Ground-state energy of a 2:1 mixture of point ions with Z = 3 and 4 in 2 dimensions

Classical point ions of the species P and Q, with charges Z = 3 and 4, fill a plane in the proportions 2:1. The pair energy is Z_i Z_j/r. A rigid background of charge density −1 neutralizes them, so a formula unit takes the area 10. Bound E₀, the infimum of the energy per formula unit P₂Q over all periodic arrangements, with any cell.

Bounds are rounded outwards (lower ones down, upper ones up). Gaps and other differences come from the printed bounds.

Write 1/r = ∫ exp(−τr²) dτ/√(πτ). Each Gaussian is nonnegative and so is its transform, so it contributes at least the larger of 0 and ½[10π/τ − 34], from the mean density and ΣZ² = 34, before the background removes the first term. They cross at τ = (5/17)π. Integrating gives Onsager's smearing bound, E₀ ≥ −2 × 34 × √(5/17) ≥ −36.879.

Neutral crystals can coexist as thick slabs, and their energies add. The table gives Ewald energies per particle. It has the pure crystals and the best compounds tried (overall or for this composition), whose free parameters are tuned within a range.
formula | structure type | if unmixed | change | value, at most
P | triangular | – | – | −10.187138
Q | triangular | – | – | −15.684126
PQ₂ | centred honeycomb | −13.851797 | 0.0035 | −13.848318
PQ₂ | double rows (b/a = 5) | −13.851797 | 0.0070 | −13.844821
P₂Q | centred honeycomb | −12.019467 | 0.00081 | −12.018662
P₂Q | double rows (b/a = 4.94) | −12.019467 | 0.010 | −12.009473
P₂Q | snub square | −12.019467 | 0.22 | −11.801359
P₃Q | centred kagome | −11.561385 | 0.0067 | −11.554671
The lowest combination with the right composition is 2 P + Q, with E ≤ −36.0584.

More generally, replace each pair energy by a smooth h_ij(r) that is no larger. If the matrix of Fourier transforms ĥ_ij(k) is positive semidefinite, the sum of h over all pairs and self-pairs is a sum of squares over k, so keeping k = 0 alone gives E₀ ≥ [Σ n_i n_j ∫(h_ij − v_ij)/10 − Σ n_i h_ii(0)]/2, where n = 2, 1 and v_ij is the true pair energy. A semidefinite program takes h_ij as a Gaussian-smoothed pair energy plus a polynomial in r² times a Gaussian, and interval arithmetic verifies it. Its dual is the relaxed optimum, a set of neighbour shells (uncertified, and counted only above 0.02 neighbours) that no crystal need have. The table has the nearest shell of each kind of pair. Gaps are relative to the size of the upper bound.
method | P around P | Q around P | Q around Q | lower bound | gap | seconds (per Gaussian width)
Gaussians | – | – | – | −36.879 | 2.3% | –
degree 3 | 2.9 at 1.88 | 3.29 at 2.03 | – | −36.1014 | 0.12% | 0.3
degree 7 | 2.71 at 1.87 | 3.09 at 2.00 | 0.32 at 2.15 | −36.0741 | 0.044% | 0.4
degree 15 | 2.71 at 1.87 | 3.08 at 2.00 | 0.29 at 2.14 | −36.0717 | 0.037% | 0.8
degree 25 | 2.7 at 1.87 | 3.08 at 2.00 | 0.28 at 2.14 | −36.0716 | 0.037% | 1.3
So −36.0716 ≤ E₀ ≤ −36.0584. For comparison, P has 6 P around P at 1.86; Q has 6 Q around Q at 2.15.

Do the species mix? For one species with Z = 1 at density 1, the same method proves an energy ε of at least −1.9605158 per particle. By scaling, a fully separated state, whatever its crystals, has E ≥ Σ n Z^(3/2) ε ≥ −36.0585, and the pure crystals above give E ≤ −36.0584. No trial state here is below −36.0585, so the bounds only show that mixing saves at most 0.0132 per formula unit.